Extending a lower bound as orbitals are added: 4 electrons in 4 orbitals of thionitrous acid with its S–N bond stretched to 2.50 Å

Thionitrous acid (HNOS, SMILES SN=O), with its S–N bond stretched from 1.68 to 2.50 Å. Bond lengths in Å: N–O 1.20. We keep 4 electrons in 4 localized RHF/cc-pVDZ orbitals, and freeze the other 28. Filled in the mean field: 1 = π(N–O), 2 = σ(S–N). Empty: 3 = σ*(S–N–O), 4 = π*(N–O).

Let a_p and b_p remove an up and a down electron from orbital p, and E_pq = a_p†a_q + b_p†b_q. Then H = Σ h_pq E_pq + ½ Σ (pq|rs) (E_pq E_rs − δ_qr E_ps) is defined by these rounded integrals, with h_pq = h_qp and (pq|rs) = (qp|rs) = (rs|pq). Any others are set to zero. That can drop small repulsion integrals. With that and the rounding, this H is only a model of the active space. Energies are in millihartree.
h11 = −1905, h22 = −1510, h33 = −1426, h44 = −1615, h14 = −69, h23 = 290
(11|11) = 603, (11|22) = 315, (11|33) = 388, (11|44) = 567, (22|22) = 430, (22|33) = 410, (22|44) = 365, (33|33) = 438, (33|44) = 436, (44|44) = 613
(12|12) = 6, (13|13) = 10, (14|14) = 181, (23|23) = 152, (24|24) = 11, (34|34) = 17
(11|14) = −69, (11|23) = −130, (22|14) = 73, (22|23) = −36, (33|14) = 55, (33|23) = −84, (44|14) = 31, (44|23) = −164
(12|13) = −6, (12|24) = 8, (12|34) = −8, (13|24) = −8, (13|34) = 6, (14|23) = −48, (24|34) = −12

We have numbered the empty orbitals roughly in order of falling occupation, from a preliminary diagonalization of the whole active space. We begin with orbitals 1 to 3, dropping every term of H that has another, and then bring back orbital 4. H, E₀, the operators and the sums over orbitals always refer to the orbitals kept so far.

E₀ is the lowest energy of this finite-basis H for 4 electrons with total spin 0. ⟨H⟩ is linear in the moments γ_pq = ⟨E_pq⟩ and Γ(pq|rs) = ⟨E_pq E_rs⟩ − δ_qr γ_ps, the spin-free one- and two-electron reduced density matrices (RDMs). As H is real, we can take the state to be real, with γ_pq = γ_qp and Γ(pq|rs) = Γ(rs|pq) = Γ(qp|sr). Minimizing ⟨H⟩ over all values of the moments that meet a chosen set of necessary conditions is a semidefinite program, and gives a lower bound (the variational 2-RDM method, or bootstrap).

Our operators are the excitations E_pq, the triplet excitations M_pq = √6 b_p†a_q, the singlet pairs S_pq = b_q a_p + b_p a_q, the triplet pairs T_pq = √6 a_q a_p, the hole pairs S† and T†, and c_p = √2 a_p and c†. The square roots only clear fractions. Averaging a state over all directions of its spin leaves γ and Γ unchanged, so we always do so, for trial states too. Then γ and Γ determine the averages of our operators' products. Normal ordering gives
⟨E_pq†E_rs⟩ = δ_pr γ_qs + Γ(qp|rs)
⟨M_pq†M_rs⟩ = 3δ_pr γ_qs − Γ(qp|rs) − 2Γ(qs|rp)
⟨S_pq†S_rs⟩ = Γ(pr|qs) + Γ(ps|qr)

The N-representability conditions that we impose are:
- Sum rules, two for the number of electrons and one for the total spin: Σ γ_pp = 4, Σ_r Γ(pq|rr) = 3γ_pq and Σ_r Γ(pr|rq) = 0.
- Box bounds: 0 ≤ γ_pp ≤ 2, 0 ≤ Γ(pp|qq) ≤ 4, and any other γ is within ±1 and Γ within ±2.
- ⟨A†A⟩ ≥ 0 for each single operator A above.
- The square O†O has ⟨O†O⟩ ≥ 0 for every real combination O of the operators in a chosen basis, so that their moment matrix ⟨A†B⟩ is positive semidefinite. It has a block for each type of operator, and the constant 1 counts as type E. Complete blocks give the P (S, T), Q (S†, T†) and G (E, M) conditions. With only two holes, as at the start, Q alone would already be exact.

This H is small enough to diagonalize, so we do that first. To make a trial state, we take the main kets of the exact lowest state, and optimize and round their amplitudes. This trial state, which we don't normalize, gives an upper bound. In its kets, pq creates the singlet pair a_p†b_q† + a_q†b_p†, and pp creates a_p†b_p†.
ψ = 50|11 22⟩ − 15|11 33⟩ − 2|11 23⟩
Its energy is U ≈ −4595.614, and its correlation energy, counted from its first ket, is 47. The orbitals hold 2.00, 1.83 and 0.17 electrons. By the gap we mean U minus the lower bound, and by a gain or loss a rise or fall of the lower bound. We also solve with complete blocks beforehand, and use that bound and E₀ to judge our progress and decide when to stop.

We start with an empty basis. The bound is then −5309.

At each step we look for single operators or small groups that would rule out the current minimizer, and shortlist them, mainly by cheap estimates that use ψ. We try each candidate by solving again, and keep the one that raises the bound most per operator. Those that we show or work through are picked afterwards: the winner, and a sample that favours large gains and violations. Choices are made before rounding, and ties or very near ties are broken arbitrarily. Gains, losses and computed bounds follow from the rounded gaps, so a very small gain or loss shows as zero. Moments, matrix entries, weights and other diagnostics are each rounded from unrounded values, so they can disagree in the last digits, or show as zero when small. Numbers are computed in floating point unless they are called proved. Proved bounds are rounded outwards, and the windows between them come from the printed numbers, as do percentages. By the minimizer we mean the optimal moments, taken near their analytic centre if they aren't unique.

The dual solution is a certificate: it writes ⟨H⟩ as the bound plus nonnegative terms, such as weighted squares. A term's slack is its value in ψ, so the slacks add up to the gap and show where the bound, or ψ, falls short. In a tight certificate, an operator's square can therefore have a large weight only if the operator nearly annihilates ψ. A certificate's split into squares isn't unique, so squares that we quote in different places can come from different splits. In tables, O combines the new operators, and perhaps some already in the basis, so that its square has a negative average at the minimizer.

Step 1. The gap is 713. We try 22 candidates, and show 7.
Terms with most slack, taking at most one from each block: 152(2 + Γ(23|23)) has 221; 96(2 + Γ(22|23)) has 185; 67(2 − Γ(11|23)) has 140.
The off-diagonal moments that lower the minimizer's energy most, relative to ψ, are Γ(11|23) = 2 (−0.10 in ψ; coefficient −260 in ⟨H⟩, counting every term with this moment), Γ(23|23) = −2 (−0.55 in ψ; coefficient 152 in ⟨H⟩), Γ(12|13) = 2 (0.00 in ψ; coefficient −12 in ⟨H⟩) and Γ(12|31) = 2 (0.05 in ψ; coefficient −12 in ⟨H⟩).
add | O | ⟨O†O⟩ | in ψ | gain
E23, E32 | E23 + 0.6 E32 | −1.7 | 0.17 | 239
M11, M22, M23 | M23 + 0.7 M11 − 0.7 M22 | −17 | 0.4 | 400
M11, M22, M32 | M11 − M22 + M32 | −18 | 5.1 | 280
M12, M21 | M12 − M21 | −12 | 0.5 | 12
M23, M32 | M23 − 0.6 M32 | −5.0 | 0.49 | 258
S12, S13 | S13 − 0.8 S12 | −5.1 | 1.4 | 194
S22, S33 | S33 + 0.6 S22 | −3.4 | 0.33 | 258
We keep M11, M22 and M23.

Steps 2 to 4, showing only what we keep:
step | gap | add | O | ⟨O†O⟩ | in ψ | gain
2 | 313 | M32 | M23 − 0.6 M32 | −5.0 | 0.49 | 257
3 | 56.0 | E13, E21, E31 | E13 − 0.8 E21 + 0.5 E31 | −4.7 | 0.52 | 43.5
4 | 12.51 | E12 | E12 + E21 | −3.8 | 0.17 | 11.99

With 8 operators added, the gap is 0.523. We stop here, and accept this gap against the 0.095 that complete blocks would leave. We try removing each operator in turn, but drop none.

The sum-of-squares certificate for the conditions that we chose, rounded to rational numbers and verified in exact arithmetic, proves E₀ ≥ −4596.138.

With the trial state, we have proved −4596.138 ≤ E₀ ≤ −4595.613, a window of 0.525, or 1.1% of ψ's correlation energy. Our earlier diagonalization gave E₀ ≈ −4595.709, so the lower bound is off by 0.429 and the upper by 0.096.

Now bring back orbital 4, π*(N–O). That can lower E₀, so the last lower bound need not hold.

As before, we first diagonalize H, solve with complete blocks, and make a trial state:
ψ = 100|11 22⟩ − 30|11 33⟩ − 23|22 44⟩ + 7|33 44⟩ − 4|12 34⟩ + 4|14 22⟩ − 3|11 23⟩ − 2|14 33⟩
Its energy is U ≈ −4640.500, and its correlation energy, counted from its first ket, is 92. The orbitals hold 1.89, 1.83, 0.17 and 0.11 electrons.

With the basis that we have, the bound is −6745.

No operator in the basis acts on the new orbital yet. So for as long as box bounds account for over 30% of the gap, we try whole classes of operators that do, and keep the class that gains most per operator if it closes at least a fifth of the gap. The gap is 2104.
Off the diagonal, the energy is lowered most by Γ(23|44) = 2 (0.00 in ψ; coefficient −328 in ⟨H⟩), Γ(14|22) = −2 (0.10 in ψ; coefficient 146 in ⟨H⟩), Γ(14|14) = −2 (−0.43 in ψ; coefficient 181 in ⟨H⟩) and Γ(11|14) = 2 (0.08 in ψ; coefficient −138 in ⟨H⟩).
add | gain
E14, E24, E34 | 340
E14, E24, E34, E41, E42, E43, E44 | 801
E41, E42, E43 | 250
M14, M24, M34 | 820
M14, M24, M34, M41, M42, M43, M44 | 1218
M41, M42, M43 | 556
S14, S24, S34, S44 | 276
S14†, S24†, S34†, S44† | 246
T14, T24, T34 | 0
T14†, T24†, T34† | 0
We keep M14, M24 and M34.

The gap is 1284.
Slack in each block or other part of the certificate, leaving out any that rounds to zero: box bounds 1100, single operators 93, E 9, M 82.
Off the diagonal, the energy is lowered most by Γ(11|23) = 2 (−0.07 in ψ; coefficient −260 in ⟨H⟩), Γ(14|14) = −2 (−0.43 in ψ; coefficient 181 in ⟨H⟩), Γ(14|22) = −1.79 (0.10 in ψ; coefficient 146 in ⟨H⟩) and Γ(11|14) = 1.66 (0.08 in ψ; coefficient −138 in ⟨H⟩).
add | gain
E14, E24, E34 | 173
E14, E24, E34, E41, E42, E43, E44 | 606
E41, E42, E43 | 229
M41, M42, M43 | 321
M41, M42, M43, M44 | 398
S14, S24, S34, S44 | 53
S14†, S24†, S34†, S44† | 3
T14, T24, T34 | 37
T14†, T24†, T34† | 35
We keep M41, M42 and M43.

The gap is 963.
Off the diagonal, the energy is lowered most by Γ(11|23) = 2 (−0.07 in ψ; coefficient −260 in ⟨H⟩), Γ(14|22) = −2 (0.10 in ψ; coefficient 146 in ⟨H⟩) and Γ(14|32) = 2 (−0.04 in ψ; coefficient −96 in ⟨H⟩).
add | gain
E14, E24, E34 | 247
E14, E24, E34, E41, E42, E43, E44 | 305
E41, E42, E43 | 247
M44 | 77
S14, S24, S34, S44 | 70
S14†, S24†, S34†, S44† | 61
T14, T24, T34 | 27
T14†, T24†, T34† | 22
We keep E14, E24 and E34.

We try the classes once more, but the one that gains most per operator would close less than a fifth of the gap, so we leave it out.

Step 1. The gap is 716. We try 23 candidates, and show 10.
Slack by part: box bounds 290, single operators 99, E 107, M 220.
(a) The minimizer has Γ(13|43) = 1.01 (0.00 in ψ; coefficient 12 in ⟨H⟩) and Γ(12|43) = 1.21 (0.00 in ψ; coefficient −16 in ⟨H⟩). For A = M31, B = M42 and C = M43,
⟨A†A⟩ = 3γ11 − 2Γ(11|33) − Γ(13|31) = 1
⟨A†B⟩ = −2Γ(12|43) − Γ(13|42) = −3.63, ⟨B†B⟩ = 3γ22 − 2Γ(22|44) − Γ(24|42) = 1
⟨A†C⟩ = −3Γ(13|43) = −3.04, ⟨B†C⟩ = 3γ23 − 2Γ(23|44) − Γ(24|43) = −0.89, ⟨C†C⟩ = 3γ33 − 2Γ(33|44) − Γ(34|43) = 0.79
So O = A + 0.8B + 0.7C has ⟨O†O⟩ = −9.0, against 8.6 in ψ.
Adding M31 would constrain Γ(14|23), whose box-bound term has slack 126. It gains 75.
(b) The minimizer has Γ(14|23) = 2 (0.08 in ψ; coefficient −96 in ⟨H⟩), γ22 = 1, γ44 = 1, Γ(14|41) = −1 and Γ(23|32) = −1. For O = E14 − E32,
⟨O†O⟩ = [γ44 + Γ(14|41)] + [γ22 + Γ(23|32)] − 2Γ(14|23) = 0.00 + 0.00 − 4.00 = −4.00, against 1.8 in ψ.
Adding E32 would constrain Γ(14|23), whose box-bound term has slack 126. It gains 110.
(c) The minimizer has Γ(13|42) = 1.21 (0.00 in ψ; coefficient −16 in ⟨H⟩), Γ(12|21) = 0.78 (−1.72 in ψ; coefficient 6 in ⟨H⟩), Γ(11|22) = 1.11, Γ(12|43) = 1.21, Γ(33|44) = 0.85 and Γ(34|43) = 0.52. For O = M12 + 0.9 M34,
⟨O†O⟩ = [3γ22 − 2Γ(11|22) − Γ(12|21)] + 0.81[3γ44 − 2Γ(33|44) − Γ(34|43)] − 1.8[Γ(12|43) + 2Γ(13|42)] = 0.00 + 0.63 − 6.53 = −5.90, against 0.51 in ψ.
Adding M12 would constrain Γ(14|32), whose box-bound term has slack 133. It gains 117.
Gains from other candidates: E23 → 111; E23 and E41 → 319; E42 → 7; M12, M13 and M21 → 304; M13 → 75; T12 and T34 → 117; T12† and T34† → 117.
We keep E23 and E41. The new certificate has E41 in the square of E14 + 0.95 E41 − 0.33 E23, with weight 118, and its cross terms with E41 supply −74 of the coefficient −96 of Γ(14|23) in ⟨H⟩.

If a square averages to −v at the minimizer, forcing it up to zero should raise the bound by about kv²/2, where k is its stiffness. A new operator often gains more than that, since it allows other squares too. One extra solve gives the stiffness of every square: 1/k = gᵀ(∇²Φ)⁻¹g, where g is the gradient of that average with respect to the independent moments, and Φ = −μ Σ log det is the interior-point solver's barrier, summed over the blocks and scalar inequalities, at the central path's point with μ = gap/200. These estimates can be a poor guide, so we leave them out at steps where box bounds account for much of the gap, and out of a step's table, or its set of worked examples, if that has an estimate far above the gap.

Step 2. The gap is 397. We try 24 candidates, and show 7.
Slack by part: box bounds 2, single operators 57, E 222, M 116.
Off the diagonal, the energy is lowered most by Γ(11|23) = 1.26 (−0.07 in ψ; coefficient −260 in ⟨H⟩), Γ(14|22) = −1.81 (0.10 in ψ; coefficient 146 in ⟨H⟩), Γ(11|14) = 0.97 (0.08 in ψ; coefficient −138 in ⟨H⟩) and Γ(14|14) = −0.94 (−0.43 in ψ; coefficient 181 in ⟨H⟩).
add | lowest eigenvector of the enlarged matrix | eigenvalue −v | eigenvector's square in ψ | k | kv²/2 | gain
E11, E22 | 0.6 E22 − 0.5 E11 + 0.5 E41 + 0.4 E14 + … | −3.2 | 0.45 | 18 | 92 | 189
M12 | 0.7 M12 − 0.6 M42 + 0.4 M34 − 0.04 M43 + … | −4.2 | 2.2 | 5.7 | 50 | 31
M12, M13 | 0.6 M12 + 0.5 M13 + 0.4 M34 − 0.4 M42 + … | −6.3 | 1.1 | 2.0 | 40 | 142
M21 | 0.7 M21 − 0.6 M24 + 0.4 M43 − 0.04 M34 + … | −4.1 | 0.30 | 6.2 | 52 | 31
S22, S33 | 0.7 S22 + 0.7 S33 | −2.0 | 0.89 | 120 | 240 | 97
S11†, S44† | 0.7 S11† + 0.7 S44† | −1.9 | 1.1 | 81 | 146 | 116
S22†, S23† | 0.7 S22† + 0.7 S23† | −2.0 | 0.14 | 110 | 220 | 51
We keep E11 and E22. To see why E22 and E11 go together, note that E22|11 22⟩ = E11|11 22⟩. So this ket of ψ is annihilated by E22 − E11. Its square averages to 0.50 in ψ, against 3.6 for E22 alone. The new certificate has E11 in the square of E22 − 0.96 E11 + 0.58 E14 + 0.24 E41 + …, with weight 57, and its cross terms with E11 supply −91 of the coefficient −138 of Γ(11|14) in ⟨H⟩.

Step 3. The gap is 207.6. We try 22 candidates, and show 10.
Slack by part: single operators 10, E 152, M 46.
Terms with most slack: the square of E14 + 0.8 E41 − 0.7 E23 − 0.17 E22 + … with weight 84 has 62; the square of M23 − 0.69 M32 − 0.34 M22 − 0.19 M14 + … with weight 35 has 33.
add | eigenvector | −v | in ψ | k | kv²/2 | gain
E32 | 0.6 E23 + 0.5 E32 − 0.4 E14 + 0.3 E22 + … | −0.52 | 0.28 | 390 | 53 | 41.8
E33 | 0.7 E33 + 0.5 E14 + 0.4 E41 − 0.3 E11 + … | −2.5 | 0.35 | 45 | 141 | 120.2
M12 | 0.8 M12 + 0.5 M34 − 0.4 M24 − 0.2 M43 + … | −0.72 | 0.26 | 12 | 3.1 | 5.1
M13 | 0.7 M13 − 0.7 M43 + 0.1 M24 + 0.1 M42 + … | −4.9 | 0.30 | 9.0 | 108 | 71.6
M31 | 0.8 M34 − 0.6 M31 − 0.1 M24 − 0.1 M43 + … | −3.5 | 2.0 | 10 | 61 | 38.6
M33 | 0.7 M33 − 0.6 M14 − 0.3 M41 − 0.2 M11 + … | −2.9 | 1.0 | 10 | 42 | 31.3
M44 | 0.7 M44 + 0.6 M14 + 0.3 M41 + 0.3 M11 + … | −2.5 | 1.1 | 9.4 | 29 | 31.3
S13, S34 | 0.7 S13 + 0.7 S34 | −2.0 | 0.10 | 40 | 80 | 34.9
S11†, S14†, S44† | 0.7 S14† − 0.6 S44† − 0.5 S11† | −2.7 | 0.87 | 31 | 113 | 123.3
S22†, S33† | 0.8 S22† + 0.6 S33† | −0.81 | 0.39 | 71 | 23 | 13.9
We keep E33, which counts the electrons in σ*(S–N–O). The sum E22 + E33 counts the electrons in σ(S–N) and σ*(S–N–O) together, and that number fluctuates much less than its parts: its variance is 0 in ψ, against 0.31 for E33 alone. The new certificate has E33 in the square of E22 − E11 + 0.69 E33 + 0.55 E14 + 0.1 E41 + …, with weight 66, and its cross terms with E33 supply 58 of the coefficient 110 of Γ(14|33) in ⟨H⟩.

Step 4. The gap is 87.4. We try 23 candidates, and show 8.
Terms with most slack: the square of E23 − 0.91 E14 − 0.73 E41 + 0.19 E22 + … with weight 67 has 45; the square of M23 − 0.5 M32 − 0.19 M22 − 0.15 M14 + … with weight 45 has 10.
Off the diagonal, the energy is lowered most by Γ(23|44) = 0.22 (0.00 in ψ; coefficient −328 in ⟨H⟩), γ23 = −0.14 (−0.03 in ψ; coefficient 580 in ⟨H⟩), Γ(14|23) = 0.73 (0.08 in ψ; coefficient −96 in ⟨H⟩) and Γ(23|23) = −0.81 (−0.55 in ψ; coefficient 152 in ⟨H⟩).
add | eigenvector | −v | in ψ | k | kv²/2 | gain
E32 | 0.6 E23 − 0.6 E14 + 0.5 E32 − 0.3 E41 + … | −0.46 | 0.20 | 480 | 51 | 41.2
E43 | 0.6 E43 + 0.6 E34 − 0.3 E24 − 0.3 E13 + … | −0.33 | 0.10 | 70 | 3.8 | 4.1
E44 | 0.5 E44 + 0.5 E14 − 0.5 E23 + 0.4 E41 + … | −0.31 | 0.19 | 91 | 4.4 | 21.9
M13 | 0.8 M13 + 0.4 M43 + 0.3 M24 + 0.3 M42 + … | −0.60 | 0.33 | 16 | 2.9 | 7.4
M31 | 0.9 M24 + 0.4 M34 + 0.3 M31 + 0.1 M43 + … | −0.45 | 0.48 | 110 | 11 | 17.4
M44 | 0.7 M44 − 0.6 M14 − 0.2 M11 + 0.2 M22 + … | −0.61 | 0.025 | 13 | 2.4 | 7.0
S22, S33, S44 | 0.7 S33 + 0.5 S44 + 0.4 S22 | −0.49 | 0.20 | 120 | 14 | 9.5
S11†, S44† | S11† + 0.3 S44† | −0.18 | 0.017 | 390 | 6.3 | 6.4
We keep E32, which moves an electron from σ(S–N) to σ*(S–N–O). Note that E23|11 33⟩ = E32|11 22⟩. These kets have amplitudes −30 and 100 in ψ, so they cancel in E23 + 0.3 E32. Its square averages to 0.0066 in ψ, against 0.17 for E23 alone. The new certificate has E32 in the square of E23 − 0.76 E14 + 0.43 E32 − 0.39 E41 + …, with weight 74, and its cross terms with E32 supply −48 of the coefficient −96 of Γ(14|23) in ⟨H⟩.

Step 5. The gap is 46.2. We try 22 candidates, and show 8.
(a) The minimizer has γ11 = 1.708 (1.89 in ψ), Γ(22|22) = 1.61 (1.82 in ψ), Γ(11|11) = 1.58 (1.88 in ψ), γ22 = 1.741, γ33 = 0.259, Γ(11|22) = 3.207, Γ(11|33) = 0.34, Γ(22|33) = 0 and Γ(33|33) = 0.26. For O = E22 + 0.7 E33 − 0.6 E11 − 0.9,
⟨O†O⟩ = [γ22 + Γ(22|22)] + 0.49[γ33 + Γ(33|33)] + 0.36[γ11 + Γ(11|11)] + 0.81 + 1.4Γ(22|33) − 1.2Γ(11|22) − 1.8γ22 − 0.84Γ(11|33) − 1.26γ33 + 1.08γ11 = 5.599 (diagonal) − 5.750 (cross terms) = −0.151, against 0.10 in ψ.
Adding the constant would give the enlarged matrix the lowest eigenvalue −0.095, whose eigenvector's square has stiffness 2600, which suggests a gain of 12. It gains 30.9.
(b) The minimizer has Γ(12|12) = 0.28 (0.00 in ψ; coefficient 6 in ⟨H⟩) and Γ(12|21) = −1.43 (−1.72 in ψ; coefficient 6 in ⟨H⟩). For O = M21 + 0.9 M12,
⟨O†O⟩ = [3γ11 − 2Γ(11|22) − Γ(12|21)] + 0.81[3γ22 − 2Γ(11|22) − Γ(12|21)] − 5.4Γ(12|12) = 0.14 + 0.19 − 1.51 = −1.18, against 0.70 in ψ.
Adding M12 and M21 would give eigenvalue −0.72 and stiffness 1.7, so we expect 0.4. They gain 1.6, and separately they gain 1.4 and 0.2. The new minimizer satisfies this square mainly by moving Γ(12|12) from 0.28 to 0.06.
Gains from other candidates: E43 → 5.1; M12 → 1.4; M13 → 1.6; M33 → 3.5; S23 and S44 → 5.2; S11† and S44† → 11.2.
We keep the constant.

Step 6. The gap is 15.27. We try 22 candidates, and show 10.
Slack by part: single operators 0.6, E 9.6, M 5.1.
Off the diagonal, the energy is lowered most by Γ(23|44) = 0.04 (0.00 in ψ; coefficient −328 in ⟨H⟩), Γ(14|14) = −0.48 (−0.43 in ψ; coefficient 181 in ⟨H⟩), Γ(14|41) = −0.022 (0.001 in ψ; coefficient 181 in ⟨H⟩) and Γ(13|13) = −0.40 (0.00 in ψ; coefficient 10 in ⟨H⟩).
add | eigenvector | −v | in ψ | k | kv²/2 | gain
E42 | 0.7 E24 + 0.5 E12 − 0.4 E13 + 0.2 E42 + … | −0.040 | 0.085 | 840 | 0.67 | 0.97
E43 | 0.6 E43 + 0.6 E34 − 0.4 E12 − 0.2 E24 + … | −0.14 | 0.070 | 360 | 3.5 | 3.19
M12 | 0.8 M24 − 0.6 M12 − 0.2 M42 + 0.1 M43 + … | −0.21 | 0.22 | 26 | 0.57 | 1.06
M33 | 0.8 M33 + 0.4 M14 + 0.4 M11 + 0.3 M23 + … | −0.072 | 0.015 | 330 | 0.86 | 1.40
M44 | 0.8 M44 − 0.5 M14 + 0.4 M22 + 0.08 M41 + … | −0.070 | 0.013 | 340 | 0.83 | 1.40
S22, S33, S44 | 0.7 S33 + 0.6 S44 + 0.3 S22 | −0.35 | 0.11 | 170 | 10 | 2.98
S11†, S33†, S44† | 0.9 S11† + 0.2 S44† + 0.2 S33† | −0.26 | 0.17 | 74 | 2.5 | 3.83
S11†, S44† | S11† + 0.3 S44† | −0.077 | 0.0032 | 640 | 1.9 | 1.88
S14†, S22†, S33† | 0.7 S14† + 0.7 S22† + 0.2 S33† | −0.16 | 0.005 | 42 | 0.54 | 0.72
T14†, T23† | 0.9 T14† − 0.4 T23† | −0.024 | 0.0083 | 140 | 0.04 | 0.11
We keep E43, which moves an electron from σ*(S–N–O) to π*(N–O). The new certificate has E43 in the square of E43 − 0.97 E12 + 0.71 E34 + 0.61 E13 + …, with weight 12, and its cross terms with E43 supply all of the coefficient 17 of Γ(34|34) in ⟨H⟩.

Step 7. The gap is 12.08. We try 22 candidates, and show 11.
Terms with most slack: the square of E14 + 0.55 E22 + 0.46 E33 − 0.47 + … with weight 159 has 3.0; the square of M24 − 0.22 M42 + 0.21 M43 + … with weight 8.3 has 2.7.
(a) The minimizer has Γ(24|24) = −0.39 (0.00 in ψ; coefficient 11 in ⟨H⟩), Γ(22|22) = 1.76, Γ(23|23) = −0.57, Γ(33|33) = 0.19, Γ(34|34) = −0.05 and Γ(44|44) = 0.14. For O = S33 + 0.9 S44 + 0.5 S22,
⟨O†O⟩ = 2Γ(33|33) + 1.62Γ(44|44) + 0.5Γ(22|22) + 3.6Γ(34|34) + 2Γ(23|23) + 1.8Γ(24|24) = 0.38 + 0.23 + 0.88 − 0.18 − 1.14 − 0.70 = −0.53, against 0.31 in ψ.
Adding S22, S33 and S44 would give eigenvalue −0.26 and stiffness 53, so we expect 1.8. They gain 1.40.
(b) The minimizer has Γ(13|31) = −0.09 (−0.16 in ψ; coefficient 10 in ⟨H⟩) and Γ(13|34) = 0.024 (−0.010 in ψ; coefficient 12 in ⟨H⟩). For A = M33, B = M14, C = M11 and D = M41,
⟨A†A⟩ = 3γ33 − 3Γ(33|33) = 0
⟨A†B⟩ = −2Γ(13|34) − Γ(14|33) = −0.046, ⟨B†B⟩ = 3γ44 − 2Γ(11|44) − Γ(14|41) = 0.369
⟨A†C⟩ = −Γ(11|33) − 2Γ(13|31) = −0.034, ⟨B†C⟩ = 3γ14 − 3Γ(11|14) = −0.086, ⟨C†C⟩ = 3γ11 − 3Γ(11|11) = 0.10
⟨A†D⟩ = −2Γ(13|34) − Γ(14|33) = −0.05, ⟨B†D⟩ = −3Γ(14|14) = 1.40, ⟨C†D⟩ = −3Γ(11|14) = −0.21, ⟨D†D⟩ = 3γ11 − 2Γ(11|44) − Γ(14|41) = 5.56
So O = A + 0.8B + 0.4C − 0.2D has ⟨O†O⟩ = −0.076, against 0.042 in ψ.
Adding M33 would give eigenvalue −0.054 and stiffness 380, so we expect 0.55. It gains 1.34.
Gains from other candidates: E42 → 0.62; M13 → 0.16; M13 and M31 → 0.44; M44 → 1.34; S14 and S23 → 0.02; S11†, S22† and S33† → 0.82; S11†, S33† and S44† → 3.15; S11† and S44† → 0.82; T14 and T23 → 0.27.
We keep M33, which flips the spin in σ*(S–N–O).

Step 8. The gap is 10.74. We try 21 candidates, and show 6.
Off the diagonal, the energy is lowered most by Γ(23|44) = 0.023 (0.001 in ψ; coefficient −328 in ⟨H⟩), Γ(14|14) = −0.460 (−0.433 in ψ; coefficient 181 in ⟨H⟩) and Γ(24|24) = −0.43 (0.00 in ψ; coefficient 11 in ⟨H⟩).
add | eigenvector | −v | in ψ | k | kv²/2 | gain
E42 | 0.6 E24 + 0.6 E12 − 0.4 E43 + 0.2 E42 + … | −0.023 | 0.070 | 780 | 0.21 | 0.46
M13, M31 | 0.7 M13 − 0.6 M24 − 0.2 M31 + 0.2 M42 + … | −0.16 | 0.28 | 21 | 0.27 | 0.31
S11, S22, S33, S44 | 0.6 S44 + 0.6 S33 + 0.3 S22 + 0.3 S11 | −0.64 | 0.10 | 42 | 8.6 | 3.95
S22, S33, S44 | 0.7 S33 + 0.6 S44 + 0.3 S22 | −0.30 | 0.15 | 77 | 3.5 | 2.17
S11†, S22†, S33†, S44† | 0.7 S11† + 0.6 S22† + 0.3 S33† + 0.3 S44† | −0.65 | 0.10 | 14 | 3.0 | 4.66
S11†, S22†, S44† | 0.8 S11† + 0.6 S22† + 0.3 S44† | −0.23 | 0.16 | 17 | 0.45 | 1.41
We keep S11†, S22†, S33† and S44†. Note that S11†|22 44⟩ = S44†|11 22⟩. These kets have amplitudes −23 and 100 in ψ, so they cancel in S11† + 0.23 S44†. Its square averages to 0.0003 in ψ, against 0.20 for S11† alone. The new certificate has S44† in the square of S11† + 0.34 S22† + 0.26 S44† + 0.16 S33†, with weight 28, and its cross terms with S44† supply 29 of the coefficient 181 of Γ(14|14) in ⟨H⟩.

Step 9. The gap is 6.08. We try 21 candidates, and show 10.
Slack by part: single operators 0.5, E 3.7, M 1.0, S† 0.9.
Terms with most slack: the square of E43 − 0.97 E12 − 0.67 E24 + 0.61 E13 + … with weight 14 has 2.0; the square of S22† + 0.48 S11† + 0.34 S33† + 0.18 S44† with weight 28 has 0.6; the square of M14 + 0.87 M33 + 0.62 M23 + 0.56 M11 + … with weight 14 has 0.5.
add | eigenvector | −v | in ψ | k | kv²/2 | gain
E42 | 0.7 E24 − 0.6 E13 − 0.3 E43 + 0.08 E42 + … | −0.0095 | 0.026 | 1800 | 0.08 | 0.25
M12, M31 | 0.9 M24 + 0.3 M12 + 0.2 M43 + 0.07 M31 + … | −0.054 | 0.093 | 92 | 0.13 | 0.16
M13, M21 | 0.9 M13 + 0.3 M34 + 0.2 M21 + 0.2 M24 + … | −0.036 | 0.071 | 56 | 0.04 | 0.07
M31 | M24 + 0.3 M43 + 0.07 M31 − 0.05 M42 | −0.024 | 0.078 | 270 | 0.08 | 0.10
S11, S23, S44 | 0.7 S23 − 0.7 S44 − 0.2 S11 | −0.11 | 0.004 | 93 | 0.56 | 0.41
S14, S22, S33 | 0.7 S14 − 0.7 S33 − 0.2 S22 | −0.072 | 0.0065 | 86 | 0.22 | 0.21
S23, S44 | 0.9 S23 − 0.4 S44 | −0.032 | 0.030 | 250 | 0.13 | 0.19
S14† | 0.7 S14† − 0.7 S22† − 0.2 S33† − 0.03 S11† + … | −0.077 | 0.010 | 100 | 0.30 | 0.40
S23† | 0.7 S23† − 0.7 S11† − 0.2 S44† − 0.05 S33† + … | −0.11 | 0.007 | 87 | 0.53 | 0.42
T14, T23 | 0.7 T14 − 0.7 T23 | −0.019 | 0.0083 | 170 | 0.03 | 0.06
We keep S23†, which puts a singlet pair into σ(S–N) and σ*(S–N–O).

With 23 operators added, the gap is 5.66. We stop here, and accept this gap against the 3.37 that complete blocks would leave. We try removing each operator in turn, and drop E21, M24, M34, M42 and M43, which add little. The gap is then 5.87.

The sum-of-squares certificate for the conditions that we chose, rounded to rational numbers and verified in exact arithmetic, proves E₀ ≥ −4646.37. These are some of its main squares:
weight | operator | slack
213 | E14 + 0.26 E22 + 0.25 E41 − 0.35 + … | 0.7
122 | E23 + 0.77 E22 + 0.73 E33 − 1.71 + … | 0.5
46 | E33 + 0.99 E22 − 1.96 + … | 0.003
34 | M11 + 0.79 M14 − 0.37 M23 + 0.36 M22 + … | 0.3
32 | S22† + 0.3 S33† + 0.09 S23† + 0.07 S44† | 0.7
Note that E14|22 44⟩ = E41|11 22⟩. These kets have amplitudes −23 and 100 in ψ, so they cancel in E14 + 0.23 E41. Its square averages to 0.010 in ψ, against 0.11 for E14 alone.

With the trial state, we have proved −4646.37 ≤ E₀ ≤ −4640.50, a window of 5.87, or 6.4% of ψ's correlation energy. Our earlier diagonalization gave E₀ ≈ −4640.69, so the lower bound is off by 5.68 and the upper by 0.19.

Here is a summary, with the gaps that complete blocks would leave, alone and with the T1 and T2 conditions (⟨O†O + OO†⟩ ≥ 0 for every cubic O):
orbitals | operators kept | gap | with P, Q and G | with T1 and T2 too
3 | 8 | 0.523 | 0.095 | 0.095
4 | 26 | 5.87 | 3.37 | 0.315